Two-sided bounds on the three lowest D° levels of charges −3, −1, +4 with masses 1, 4, ∞

Particles 1, 2 and 3 have charges −3, −1, +4 and masses 1, 4, ∞, and move in continuous space. With ħ = 1,
H = p₁²/2 + p₂²/8 − 12/r₁ − 4/r₂ + 3/r₁₂,
where r₁ and r₂ are measured from particle 3.
The D° sector has L = 2 and odd parity. It has no s orbitals, so its continuum starts at E∞ = −18, the 2p energy of the pair (1, 3). Enclose its lowest levels E₁ ≤ E₂ ≤ E₃, relative to the binding energies Bₖ = E∞ − Eₖ.

Bounds and the final ranges are rounded outwards (lower ends down, upper ends up). Gaps, shortfalls and percentages in the text come from the printed numbers, unless stated otherwise.

Dropping the repulsion. Removing the positive term 3/r₁₂ lowers every level and leaves the hydrogenic energies −72/n₁² − 32/n₂², of which those with both particles above 2p lie in the continuum. So E₁ ≥ −21.5556 (2p3d), E₂ ≥ −20.0000 (2p4d), E₃ ≥ −19.2800 (2p5d) and E₄ ≥ −18.8889 (2p6d). Particle 1's orbital is named first, and the two are coupled to L = 2. The radial functions begin 2p ∝ r₁ exp(−6r₁), 3d ∝ r₂² exp(−(16/3)r₂), 4d ∝ r₂²(1 − (4/3)r₂) exp(−4r₂), 5d ∝ r₂²(1 − 2.13r₂ + 0.975r₂²) exp(−3.2r₂) and 6d ∝ r₂²(1 − (8/3)r₂ + 2.03r₂² − 0.451r₂³) exp(−(8/3)r₂).

Bazley's projection. Part of the repulsion can be put back: summed over the lowest j of these states, Cauchy–Schwarz gives 1/r₁₂ ≥ Σ |m⟩(D⁻¹)ₘₙ⟨n| with Dₘₙ = ⟨m|r₁₂|n⟩. For 2p3d, 2p4d, 2p5d and 2p6d,
D ≈ [0.787, −0.184, −0.0681, −0.0387; −0.184, 1.39, −0.365, −0.139; −0.0681, −0.365, 2.21, −0.579; −0.0387, −0.139, −0.579, 3.22],
3D⁻¹ ≈ [3.98, 0.606, 0.254, 0.120; 0.606, 2.38, 0.462, 0.193; 0.254, 0.462, 1.52, 0.296; 0.120, 0.193, 0.296, 0.995],
whose diagonal keeps 90%, 90%, 87% and 81% of their mean repulsions 4.42, 2.65, 1.75 and 1.23. Adding such a matrix, unrounded, to the j energies and diagonalizing gives the bounds below, for some of the j tried. States left out keep their energies, and are named in brackets where they set a bound.
j | up to | E₁ ≥ | E₂ ≥ | E₃ ≥ | E₄ ≥
1 | 2p3d | −20.0000 (2p4d) | −19.2800 (2p5d) | −18.8889 (2p6d) | −18.6531 (2p7d)
2 | 2p4d | −19.2800 (2p5d) | −18.8889 (2p6d) | −18.6531 (2p7d) | −18.5000 (2p8d)
3 | 2p5d | −18.8889 (2p6d) | −18.6531 (2p7d) | −18.5000 (2p8d) | −18.3951 (2p9d)
4 | 2p6d | −18.6531 (2p7d) | −18.5000 (2p8d) | −18.3951 (2p9d) | −18.3200 (2p10d)
5 | 2p7d | −18.5000 (2p8d) | −18.3951 (2p9d) | −18.3200 (2p10d) | −18.2861
16 | 2p18d | −18.2861 | −18.1496 | −18.0921 | −18.0887 (2p19d)
17 | 2p19d | −18.2861 | −18.1496 | −18.0921 | −18.0800 (2p20d)
18 | 2p20d | −18.2861 | −18.1496 | −18.0921 | −18.0726 (2p21d)
19 | 2p21d | −18.2861 | −18.1496 | −18.0921 | −18.0662 (2p22d)
20 | 2p22d | −18.2861 | −18.1496 | −18.0921 | −18.0624
21 | 2p23d | −18.2861 | −18.1496 | −18.0921 | −18.0624

Temple and Lehmann. Take the bound on E₄ as ρ = −18.0624. No level lies between E₃ and ρ, so (H − E₃)(H + 18.0624) ≥ 0. Any ψ with ⟨H⟩ < −18.0624 and variance σ² then gives E₃ ≥ ⟨H⟩ − σ²/(−18.0624 − ⟨H⟩). Temple's bound uses the third Rayleigh–Ritz function, and Lehmann's the function that maximizes the right-hand side, among
ψ = [Aw₂P(Ω) + Aw₁P(Ω − 2)] exp(−6r₁ − 0.74r₂) + [Aw₂P(Ω − 1) + Aw₁P(Ω − 2)] exp(−6.9r₁ − 6.9r₂),
where wⱼ = xⱼ + iyⱼ, A = w₁z₂ − z₁w₂, and each P(n) is any polynomial of degree n in r₁, r₂, r₁₂ (absent for n < 0). For φ = Aw₂ exp(−6r₁ − 0.74r₂), with θᵢ the angle at particle i,
Hφ/φ ≈ −18.068 − 3.445/r₂ + 3/r₁₂,
[H, r₁₂]φ/φ ≈ −2.75/r₁₂ + 6 cos θ₁ + 0.185 cos θ₂ + 0.25w₁/(w₂r₁₂),
so a factor 1 + 1.2r₁₂ cancels φ's pole at r₁₂ = 0. The table gives the Ritz upper bound, that function's variance, the two lower bounds, and the gap from Lehmann to Ritz.
Ω | terms | Ritz | σ² | Temple | Lehmann | gap/B₃ | seconds
1 | 5 | −15.314 | 28.5 | – | – | – | 0.02
2 | 16 | −18.0817 | 0.00784 | −18.49 | −18.109 | 0.31 | 0.06
3 | 38 | −18.0855 | 0.00837 | −18.45 | −18.0940 | 0.098 | 0.1
4 | 75 | −18.0867 | 0.00331 | −18.23 | −18.0919 | 0.060 | 0.3
5 | 131 | −18.0869 | 7.79e-4 | −18.119 | −18.0907 | 0.044 | 0.9
6 | 210 | −18.08699 | 1.39e-4 | −18.0927 | −18.0886 | 0.019 | 2
Up to Ω = 1 the Ritz value exceeds −18.0624, so no lower bound is given. Interval arithmetic certifies −18.0886 ≤ E₃ ≤ −18.08699, and the upper bound gives the scale B₃ ≈ 0.08699.

A certificate of 10 terms:
ψ = (1 − 1.64r₂ − 0.0324r₁₂ + 0.629r₂² + 0.0154r₂r₁₂ − 0.0632r₂³ + 0.000000502r₁r₂² − 0.00158r₂²r₁₂) Aw₂ exp(−6r₁ − 0.74r₂) + (−18.6r₂² − 12r₁r₂) Aw₂ exp(−6.9r₁ − 6.9r₂)
has ⟨H⟩ ≈ −18.07573 and σ² ≈ 2.46e-4. Subtracting 2.46e-4/0.01333 gives E₃ ≥ −18.0942, which is 0.083 B₃ short of the upper bound. Refitting without each term in turn, with unrounded coefficients, multiplies the shortfall by 1.2, 1.6, 1.1, 2.2, 1.2, 3.2, 1.0, 1.3, 1.0, 1.0. With so few terms the bound is still weaker than Bazley's −18.0921.

What mattered for E₃. With the space at Ω = 4 restricted in one way at a time, the unrounded bounds lie this far from the unrounded Ritz value at Ω = 6, in units of B₃:
restriction | terms | Ritz above | Lehmann below
full space | 75 | 0.0033 | 0.055
without exp(−6.9r₁ − 6.9r₂) | 45 | 0.025 | 0.058
no r₁₂ in P | 37 | 0.013 | 0.094
even powers of r₁₂ in P | 49 | 0.0048 | 0.068
P linear in r₁₂ | 59 | 0.0033 | 0.056
P quadratic in r₁₂ | 70 | 0.0033 | 0.055
only the factor Aw₂ | 55 | 0.0035 | 0.056
exact cusps for each factor and exponential | 46 | 0.10 | 0.069

Level 2. The lower bound on E₃ now serves as ρ = −18.0886, with
ψ = [Aw₂P(Ω) + Aw₁P(Ω − 2)] exp(−6r₁ − 0.92r₂) + [Aw₂P(Ω − 1) + Aw₁P(Ω − 2)] exp(−6.9r₁ − 6.9r₂). Its first term has Hφ/φ ≈ −18.1058 − 3.31/r₂ + 3/r₁₂.
Ω | terms | Ritz | σ² | Temple | Lehmann | gap/B₂ | seconds
1 | 5 | −18.1288 | 0.0151 | −18.51 | −18.191 | 0.45 | 0.02
2 | 16 | −18.1353 | 0.0243 | −18.66 | −18.150 | 0.11 | 0.06
3 | 38 | −18.1380 | 0.0120 | −18.39 | −18.1420 | 0.029 | 0.1
4 | 75 | −18.1387 | 0.00290 | −18.197 | −18.1417 | 0.022 | 0.3
5 | 131 | −18.13883 | 4.81e-4 | −18.1485 | −18.1408 | 0.014 | 0.7
6 | 210 | −18.138848 | 6.30e-5 | −18.1402 | −18.13939 | 0.0039 | 2
At Ω = 2, by the unrounded values, Lehmann gives up about 0.022 in ⟨H⟩ to cut σ² from 0.0243 to 8.87e-4. So −18.13939 ≤ E₂ ≤ −18.138848, and the upper bound gives the scale B₂ ≈ 0.1388.

A certificate of 9 terms:
ψ = (r₂ + 0.16r₁₂ + 0.68r₂² − 0.34r₁r₂ + 0.34r₁r₁₂ − 0.022r₁₂² − 0.28r₂³ + 0.093r₁r₂² − 0.092r₁r₂r₁₂) Aw₂ exp(−6r₁ − 0.92r₂)
has ⟨H⟩ ≈ −18.10633 and σ² ≈ 6.47e-4. Subtracting 6.47e-4/0.01773 gives E₂ ≥ −18.1429, which is 0.029 B₂ short of the upper bound. Refitted without each term in turn, the shortfall grows by factors of 1.1, 1.5, 1.2, 1.5, 1.5, 1.6, 3.6, 1.7, 1.7.

Where the slack in E₂ is. By quadrature, each range of the larger distance holds these shares of the Ritz function's probability and variance:
max(r₁, r₂) | probability at Ω = 4 | σ² at Ω = 2 | σ² at Ω = 4
below 0.2 | < 0.1% | 6.2% | 19.0%
0.2 to 0.9 | 2.1% | 55.9% | 42.7%
0.9 to 5 | 54.7% | 33.4% | 29.0%
5 to 10 | 43.0% | 4.2% | 4.4%
above 10 | 0.2% | 0.3% | 4.9%

Level 1. The lower bound on E₂, rounded down, now serves as ρ = −18.14, with
ψ = [Aw₂P(Ω) + Aw₁P(Ω − 2)] exp(−6r₁ − 2.7r₂) + [Aw₂P(Ω − 1) + Aw₁P(Ω − 2)] exp(−6.9r₁ − 6.9r₂). Its first term has Hφ/φ ≈ −18.911 − 1.975/r₂ + 3/r₁₂.
Ω | terms | Ritz | σ² | Temple | Lehmann | gap/B₁ | seconds
0 | 1 | −18.13 | 0.472 | – | – | – | 0.01
1 | 5 | −18.227 | 0.105 | −19.5 | −18.85 | 2.4 | 0.02
2 | 16 | −18.251 | 0.0183 | −18.42 | −18.297 | 0.18 | 0.07
3 | 38 | −18.2550 | 0.00422 | −18.292 | −18.2595 | 0.018 | 0.2
4 | 75 | −18.25563 | 6.48e-4 | −18.2613 | −18.25597 | 0.0013 | 0.4
5 | 131 | −18.255714 | 8.33e-5 | −18.25644 | −18.255741 | 1.1e-4 | 0.9
6 | 210 | −18.2557228 | 9.23e-6 | −18.255803 | −18.2557259 | 1.2e-5 | 2
Up to Ω = 0 the Ritz value exceeds −18.14, so no lower bound is given. At Ω = 2, by the unrounded values, Lehmann gives up about 0.0026 in ⟨H⟩ to cut σ² from 0.0183 to 0.00519. So −18.2557259 ≤ E₁ ≤ −18.2557228, and the upper bound gives the scale B₁ ≈ 0.2557.

A certificate of 8 terms:
ψ = (r₂ + 0.093r₁₂ − 0.73r₂² − 0.16r₁r₂ + 0.15r₁r₁₂ + 0.44r₂³) Aw₂ exp(−6r₁ − 2.7r₂) + (0.91 + 2.3r₁r₁₂) Aw₂ exp(−6.9r₁ − 6.9r₂)
has ⟨H⟩ ≈ −18.2501 and σ² ≈ 0.00571. Subtracting 0.00571/0.1101 gives E₁ ≥ −18.302, which is 0.18 B₁ short of the upper bound. Refitted without each term in turn, the shortfall grows by factors of 3.5, 2.9, 1.7, 2.4, 2.3, 3.0, 1.6, 1.5. With so few terms the bound is still weaker than Bazley's −18.2861.

Uncertified moments of three trial functions for E₁, where a cusp is the mean logarithmic slope of ψ/A at contact:
function | Ritz, Ω = 2 | Lehmann, Ω = 2 | Ritz, Ω = 6
⟨r₁⟩ | 0.4187 | 0.4184 | 0.4183
⟨r₂⟩ | 1.981 | 1.933 | 2.170
⟨r₁₂⟩ | 2.037 | 1.990 | 2.223
⟨1/r₁₂⟩ | 0.5705 | 0.5749 | 0.5379
cusp in r₁ (Kato's value: −6) | −5.993 | −5.995 | −6.000

Bazley's slack. At j = 21, with an eigenvector of about 0.715 2p4d − 0.500 2p5d − 0.457 2p3d + 0.17 2p6d + …, the bound E₁ ≥ −18.2861 falls short of the best upper bound by 0.12 B₁. By the unrounded bounds, adding the single state 3p3d recovers 9.5% of the shortfall, 3d3p 6.4%, 3p4d 0.98%, 3d4p 3.7%, 3d4f 40% and 4p3d 0.91%. These gains needn't add, and these states together recover 55%.

What follows. Far out, particle 2 feels −1/r and has reduced mass 4, so B = 2/ν² defines an effective quantum number ν. The last 3 columns show how far each lower bound falls short of the best upper one, divided by that level's scale.
k | Bₖ | ν | no repulsion | Bazley | Lehmann
1 | 0.2557228 to 0.2557259 | 2.796 to 2.797 | 13 | 0.12 | 1.2e-5
2 | 0.138848 to 0.139390 | 3.787 to 3.796 | 13 | 0.077 | 0.0039
3 | 0.08699 to 0.08860 | 4.75 to 4.80 | 14 | 0.059 | 0.019